A moment hierarchy for spins 1 on a snub dodecahedron

All 60 sites have spin s = 1. H = Σ J Sᵢ·Sⱼ over 150 bonds:
J = 1 on the path 1–2–…–60, 1–3, 1–12, 1–13, 1–60, 2–4, 2–59, 2–60, 3–5, 3–6, 4–38, 4–39, 5–7, 5–38, 6–8, 6–9, 7–33, 7–35, 8–10, 8–33, 9–11, 9–12, 10–20, 10–31, 11–14, 11–20, 12–14, 13–15, 13–60, 14–16, 15–17, 15–49, 16–18, 16–19, 17–48, 17–49, 18–22, 18–23, 19–21, 19–22, 20–31, 21–30, 21–31, 22–24, 23–25, 23–47, 24–26, 24–27, 25–46, 25–47, 26–28, 26–43, 27–29, 27–30, 28–42, 28–43, 29–32, 29–34, 30–32, 32–34, 33–35, 34–36, 35–37, 36–41, 36–42, 37–40, 37–41, 38–40, 39–54, 39–56, 40–54, 41–44, 42–44, 43–45, 44–53, 45–52, 45–53, 46–51, 46–52, 47–51, 48–50, 48–51, 49–58, 50–57, 50–58, 52–55, 53–55, 54–56, 55–57, 56–59, 57–59, 58–60
It has 4.2×10²⁸ states and 60 site symmetries. Enclose its ground-state energy E₀.

Bounds are rounded outwards (lower ones down, upper ones up), and μ is rounded up. Gaps and percentages come from the printed bounds.

Luttinger–Tisza. The matrix J has det(x − J) = (x + 1)⁶(x − 5)(x⁴ − 8x² − 2x + 10)⁴(x⁴ − 2x³ − 13x² + 4x + 19)³(x⁵ + x⁴ − 11x³ − 19x² − x + 1)⁵. Its lowest eigenvalue is about −2.5581 (3-fold), so J + μ ⪰ 0 for μ = 2.559. Then H + ½Σ μSᵢ² is a sum of squares, and E₀ ≥ −½Σ μ s(s+1) = −½(60×2.559×2) ≥ −153.540. With s² instead, unentangled states have ⟨H⟩ ≥ −76.770.

Or split H into solvable pieces and their symmetry images, and add up the minima. S(A) sums the spins on the sites A:
  0.25 S₁·S(2,3,12,60) ≥ −0.25×1×(4 + 1) = −1.25 [60 images]
  0.25 S(1,2,3)² ≥ 0 [60 images]
Pairs in several pieces get their full J: 0.5 + 2×0.25 = 1 on 1–2, 1–3; 2×0.5 = 1 on 1–13 (and pairs equivalent by symmetry). Subtract the squares' s(s+1) terms, 45×2 = 90. So E₀ ≥ −60×1.25 − 90 = −165.

Singlets on 1–3, 2–59, 4–38, 5–7, 6–9, 8–33, 10–31, 11–20, 12–14, 13–15, 16–19, 17–49, 18–23, 21–22, 24–27, 25–26, 28–42, 29–34, 30–32, 35–37, 36–41, 39–56, 40–54, 43–45, 44–53, 46–51, 47–48, 50–57, 52–55, 58–60 give E₀ ≤ −30×2 = −60.

Matrix-product states of spin 0 keeping 10, 30, 100 and 300 multiplets (420 s) certify E₀ ≤ −86.541, −89.845, −92.849 and −95.293. From below, minimize ⟨H⟩ over moments that obey ⟨O†O⟩ ≥ 0 for O in a growing span of operators, and two commutator conditions that any ground state meets. Quadratics are Sᵢ·Sⱼ, Sᵢ×Sⱼ and the symmetric traceless tensors SᵢᵃSⱼᵇ (also with i = j). Gaps are relative to the best trial energy, −95.293:
  the identity and the 60 spins, which is Luttinger–Tisza with the best μ (37 moments, <0.1 s): E₀ ≥ −153.488, gap 61%
  + quadratics on the 150 bonds (804 moments, 2 s): E₀ ≥ −107.997, gap 13%
  + ⟨[H, Sᵢ·Sⱼ×Sₖ]⟩ = 0 on connected sites, where it needs no new moments (804 moments, 2 s): no gain at this precision
  + ⟨[O†, [H, O]]⟩ ≥ 0 on bonds (807 moments, 3 s): no gain at this precision
So −1.8000 ≤ E₀/60 ≤ −1.5882. Entanglement gains at least −76.77 + 95.293 = 18.523, and the enclosure's width, 12.704, is 69% of that.

The quadratics gain 45.491 in reaching −107.997. That bound falls to −117.403 (21% of the gain lost) without Sᵢ·Sⱼ, falls to −148.376 (89% of the gain lost) without Sᵢ×Sⱼ and barely changes without the tensors.

Uncertified mean ⟨Sᵢ·Sⱼ⟩ in the last relaxation (trial state in brackets), for 510 of the 1770 pairs:
  distance 1: −0.628 (−0.606) on 60 pairs like 1–2, −1.010 (−0.870) on 60 pairs like 1–3, −0.324 (−0.225) on 30 pairs like 1–13
  distance 2: 0.815 (0.581) on 30 pairs like 1–4, 0.218 (0.185) on 60 pairs like 1–5, 0.382 (0.267) on 60 pairs like 1–6, 0.097 (0.029) on 60 pairs like 1–11
  distance 3: −0.131 (−0.085) on 60 pairs like 1–7
  distance 4: −0.190 (−0.270) on 30 pairs like 1–18
  distance 5: −0.245 (−0.180) on 60 pairs like 1–22
The pieces' gap of 73% arises as the trial state's unrounded correlations give 0.25 S₁·S(2,3,12,60) ≈ −0.74 against −1.25 and 0.25 S(1,2,3)² ≈ 0.65 against 0.

With ⟨H⟩ at most the trial energy, quadratics and commutators certify that in any ground state ⟨Sᵢ·Sⱼ⟩, averaged over the 30 pairs like 1–13, is in [−1.32, 0.56], which leaves its sign open. Likewise S(S+1) ≤ 532.2, so the total spin is at most 22.